From DQG towards DQG+T1+T2, one inequality at a time: vinylsilylene (H₂CCHSiH), (6e, 6o)

The model geometry is planar Cs, with these bond lengths in Å: Si–C1 1.89; C1–C2 1.35; Si–H1 1.53; C1–H2 1.09; C2–H3 1.09; C2–H4 1.09. Angles: Si–C1–C2 118°, H2–C1–C2 118°, H3–C2–C1 121°, H4–C2–C1 123°, H1–Si–C1 96°. Dihedrals: Si–C1–C2–H3 0°, H1–Si–C1–C2 180°. H is the Coulomb Hamiltonian of 6 electrons in the 6 natural orbitals of a ¹A′ CASSCF/cc-pVDZ solution, with 12 inner orbitals (11 a′, 1 a″) kept full. This finite model is defined by its integrals in double precision, and its lower bounds say nothing about the continuum.

Orbitals (Cs labels; main atomic weights):
1 (a′): σ(Si–C1); C1 2p 42%, Si 3p 24%, C1 2s 18%
2 (a′): on Si; Si 3s 54%, Si 3p 43%
3 (a″): π(C1–C2); C1 2p 49%, C2 2p 45%
4 (a″): mixed π; Si 3p 44%, C2 2p 37%
5 (a″): π*(Si–C1, C1–C2); Si 3p 39%, C1 2p 35%
6 (a′): σ*(Si–C1); Si 3p 47%, C1 2p 21%

The determinant Φ with occupations |222000⟩ lies at −366.9152 hartree. E is H's lowest singlet eigenvalue, in millihartree (mEh) from there, and −E will be called the correlation energy. Starting from the DQG lower bound, how much does each short violated inequality of type T1 or T2 buy?

Energy bounds are rounded outwards (lower ones down, upper ones up). The gaps and percentages that follow come from the printed numbers.

⟨H⟩ is linear in the one- and two-electron density matrices (the moments), so its minimum under conditions that every state obeys is a lower bound, here certified in interval arithmetic. The minimizing moments are called the optimum. With annihilators a, occupations n = a†a and their total N, ⟨B†B⟩ ≥ 0 for any linear combination B of monomials aa (D), a†a† (Q) or a†a (G). For aaa (T1) or a†aa (T2), the three-electron terms cancel in ⟨B†B + BB†⟩ ≥ 0. The moments are spin-invariant, and obey the sum rules ⟨X(N − 6)⟩ = ⟨XS_z⟩ = 0 for X = 1 or a†a.

Full CI (92 ¹A′ functions) gives a state Ψ with the leading weights |222000⟩ 0.912, |202110⟩ 0.018, |220200⟩ 0.017, |220110⟩ 0.015, |202200⟩ 0.0093, |202020⟩ 0.0087 and occupations 1.980, 1.920, 1.918, 0.091, 0.069, 0.021. Ψ proves E ≤ −65.4230 and is numerically exact, so a lower bound's gap to that is its own slack. DQG gives E ≥ −72.51, a gap of 11% of the correlation energy, and DQG+T1+T2 gives E ≥ −65.5621 (0.21%, in 0.5 s). Each step below finds a few monomials that expose a violation in the last optimum, imposes the condition on all their combinations (a small block of its matrix), and minimizes again. Progress is given as a share of the way from DQG to DQG+T1+T2. Moments are uncertified, and those of the DQG optimum include the occupations 1.974, 1.914, 1.913, 0.098, 0.074, 0.027.

Step 1. The optimum violates T1 on orbitals 1 [σ(Si–C1)], 2 [on Si] and 6 [σ*(Si–C1)]. For B = a₆↑a₂↑a₁↑ (braces are anticommutators), {B†, B} = n₁↑n₂↑n₆↑ + (1−n₁↑)(1−n₂↑)(1−n₆↑) = 1 − n₁↑ − n₂↑ − n₆↑ + n₁↑n₂↑ + n₁↑n₆↑ + n₂↑n₆↑ has the rounded mean 0.000 in Ψ, but −0.002 in that optimum. Then E ≥ −72.42, up by 0.09, and 1.3% of the way.

Step 2. The optimum violates T1 on orbitals 1 [σ(Si–C1)], 5 [π*(Si–C1, C1–C2)] and 6 [σ*(Si–C1)]. Take B₁ = a₆↑a₅↓a₁↑ and B₂ = a₆↑a₅↑a₁↓.
rounded mean of | Ψ | after step 1
{B₁†, B₁} = n₁↑n₅↓n₆↑ + (1−n₁↑)(1−n₅↓)(1−n₆↑) = 1 − n₁↑ − n₅↓ − n₆↑ + n₁↑n₅↓ + n₁↑n₆↑ + n₅↓n₆↑ | 0.0012 | −0.0006
{B₂†, B₂} = n₁↓n₅↑n₆↑ + (1−n₁↓)(1−n₅↑)(1−n₆↑) | 0.0017 | −0.0008
{B₁†, B₂} = [n₆↑ + (1−n₆↑)]a†₁↑a†₅↓a₅↑a₁↓ = a†₁↑a†₅↓a₅↑a₁↓ | 0.0007 | 0.0031
The last column's −0.0008 for B₂ is already impossible, and the cross term makes it worse. For B = B₁ − B₂, ⟨B†B + BB†⟩ = −0.0006 − 0.0008 − 2×0.0031 = −0.0076, against 0.0015 in Ψ. Then E ≥ −72.30, up by 0.12, and 3.0% of the way.

Step 3. The optimum violates T1 on orbitals 1 [σ(Si–C1)], 4 [mixed π] and 6 [σ*(Si–C1)]. For B = a₆↑a₄↓a₁↑, {B†, B} = n₁↑n₄↓n₆↑ + (1−n₁↑)(1−n₄↓)(1−n₆↑) = 1 − n₁↑ − n₄↓ − n₆↑ + n₁↑n₄↓ + n₁↑n₆↑ + n₄↓n₆↑ has the mean 0.001 in Ψ, but −0.002 in that optimum. Then E ≥ −72.22, up by 0.08, and 4.2% of the way.

Step 4. The optimum violates T2 on orbitals 1 [σ(Si–C1)], 2 [on Si] and 6 [σ*(Si–C1)]. Take B₁ = a†₆↓a₂↑a₁↑ and B₂ = a†₂↓a₆↑a₁↑.
rounded mean of | Ψ | after step 3
{B₁†, B₁} = n₁↑n₂↑(1−n₆↓) + (1−n₁↑)(1−n₂↑)n₆↓ = n₆↓ + n₁↑n₂↑ − n₁↑n₆↓ − n₂↑n₆↓ | 0.9489 | 0.9555
{B₂†, B₂} = n₁↑(1−n₂↓)n₆↑ + (1−n₁↑)n₂↓(1−n₆↑) | 0.0014 | 0.0007
{B₁†, B₂} = −[n₁↑ + (1−n₁↑)]a†₂↑a†₂↓a₆↓a₆↑ = −a†₂↑a†₂↓a₆↓a₆↑ | 0.0219 | 0.0524
In the last column the cross term's size exceeds the Cauchy–Schwarz limit √(0.9555×0.0007) = 0.0259. For B = B₁ − 12B₂, ⟨B†B + BB†⟩ = 0.9555 + 144×0.0007 − 24×0.0524 = −0.2013, against 0.6249 in Ψ. Then E ≥ −72.07, up by 0.15, and 6.3% of the way.

Step 5. The optimum violates T1 on orbitals 1 [σ(Si–C1)], 2 [on Si], 3 [π(C1–C2)], 5 [π*(Si–C1, C1–C2)] and 6 [σ*(Si–C1)]. Take B₁ = a₆↑a₂↑a₁↓ and B₂ = a₅↑a₃↓a₂↑.
rounded mean of | Ψ | after step 4
{B₁†, B₁} = n₁↓n₂↑n₆↑ + (1−n₁↓)(1−n₂↑)(1−n₆↑) = 1 − n₁↓ − n₂↑ − n₆↑ + n₁↓n₂↑ + n₁↓n₆↑ + n₂↑n₆↑ | 0.0027 | 0.0019
{B₂†, B₂} = n₂↑n₃↓n₅↑ + (1−n₂↑)(1−n₃↓)(1−n₅↑) | 0.0024 | 0.0010
{B₁†, B₂} = −[n₂↑ + (1−n₂↑)]a†₁↓a†₆↑a₅↑a₃↓ = −a†₁↓a†₆↑a₅↑a₃↓ | 0.0008 | 0.0034
In the last column the cross term's size exceeds the Cauchy–Schwarz limit √(0.0019×0.0010) = 0.0014. For B = B₁ − B₂, ⟨B†B + BB†⟩ = 0.0019 + 0.0010 − 2×0.0034 = −0.0039, against 0.0035 in Ψ. Then E ≥ −71.96, up by 0.11, and 7.9% of the way.

Step 6. The optimum violates T2 on orbitals 3 [π(C1–C2)], 5 [π*(Si–C1, C1–C2)] and 6 [σ*(Si–C1)]. Take B₁ = a†₆↓a₆↑a₅↑ and B₂ = a†₃↓a₅↑a₃↑.
rounded mean of | Ψ | after step 5
{B₁†, B₁} = n₅↑n₆↑(1−n₆↓) + (1−n₅↑)(1−n₆↑)n₆↓ = n₆↓ + n₅↑n₆↑ − n₅↑n₆↓ − n₆↑n₆↓ | 0.0016 | 0.0002
{B₂†, B₂} = n₃↑(1−n₃↓)n₅↑ + (1−n₃↑)n₃↓(1−n₅↑) | 0.0007 | 0.0001
{B₁†, B₂} = −[n₅↑ + (1−n₅↑)]a†₃↓a†₆↑a₆↓a₃↑ = −a†₃↓a†₆↑a₆↓a₃↑ | −0.0006 | −0.0018
In the last column the cross term's size exceeds the Cauchy–Schwarz limit √(0.0002×0.0001) = 0.0001. For B = B₁ + B₂, ⟨B†B + BB†⟩ = 0.0002 + 0.0001 − 2×0.0018 = −0.0033, against 0.0011 in Ψ. Then E ≥ −71.87, up by 0.09, and 9.2% of the way.

Step 7. The optimum violates T1 on orbitals 1 [σ(Si–C1)], 2 [on Si], 3 [π(C1–C2)], 5 [π*(Si–C1, C1–C2)] and 6 [σ*(Si–C1)]. Take B₁ = a₆↑a₂↑a₁↑ and B₂ = a₅↑a₃↑a₂↑.
rounded mean of | Ψ | after step 6
{B₁†, B₁} = n₁↑n₂↑n₆↑ + (1−n₁↑)(1−n₂↑)(1−n₆↑) = 1 − n₁↑ − n₂↑ − n₆↑ + n₁↑n₂↑ + n₁↑n₆↑ + n₂↑n₆↑ | 0.0004 | 0.0000
{B₂†, B₂} = n₂↑n₃↑n₅↑ + (1−n₂↑)(1−n₃↑)(1−n₅↑) | 0.0005 | −0.0005
{B₁†, B₂} = −[n₂↑ + (1−n₂↑)]a†₁↑a†₆↑a₅↑a₃↑ = −a†₁↑a†₆↑a₅↑a₃↑ | 0.0004 | 0.0016
The last column's −0.0005 for B₂ is already impossible, and the cross term makes it worse. For B = B₁ − B₂, ⟨B†B + BB†⟩ = 0.0000 − 0.0005 − 2×0.0016 = −0.0037, against 0.0001 in Ψ. Then E ≥ −71.72, up by 0.15, and 11% of the way.

Step 8. The optimum violates T2 on orbitals 1 [σ(Si–C1)], 3 [π(C1–C2)], 5 [π*(Si–C1, C1–C2)] and 6 [σ*(Si–C1)]. Take B₁ = a†₆↓a₆↑a₅↑ and B₂ = a†₃↓a₆↑a₁↑.
rounded mean of | Ψ | after step 7
{B₁†, B₁} = n₅↑n₆↑(1−n₆↓) + (1−n₅↑)(1−n₆↑)n₆↓ = n₆↓ + n₅↑n₆↑ − n₅↑n₆↓ − n₆↑n₆↓ | 0.0016 | 0.0008
{B₂†, B₂} = n₁↑(1−n₃↓)n₆↑ + (1−n₁↑)n₃↓(1−n₆↑) | 0.0013 | −0.0002
{B₁†, B₂} = [n₆↑ + (1−n₆↑)]a†₃↓a†₅↑a₆↓a₁↑ = a†₃↓a†₅↑a₆↓a₁↑ | 0.0004 | 0.0019
The last column's −0.0002 for B₂ is already impossible, and the cross term makes it worse. For B = B₁ − B₂, ⟨B†B + BB†⟩ = 0.0008 − 0.0002 − 2×0.0019 = −0.0032, against 0.0021 in Ψ. Then E ≥ −71.62, up by 0.10, and 13% of the way.

Some later steps, taken in the same way:
step | type | the block's lowest eigenvalue | E ≥ | of the way | gap over −E
10 | T1 | −0.0019 | −71.50 | 15% | 9.3%
15 | T2 | −0.0015 | −71.32 | 17% | 9.0%
20 | T2 | −0.0016 | −71.03 | 21% | 8.6%
30 | T1 | −0.00090 | −70.69 | 26% | 8.1%
40 | T1 | −0.00049 | −70.30 | 32% | 7.5%

At step 10, withdrawing the block of step 1, 2, 3, 4, 5, 6, 7 or 8 would cost under 0.01, 0.04, under 0.01, 0.16, under 0.01, 0.12, 0.24 or 0.10 mEh. After step 40, the whole matrices still have an eigenvalue of −0.0050 in T1 and −0.0089 in T2.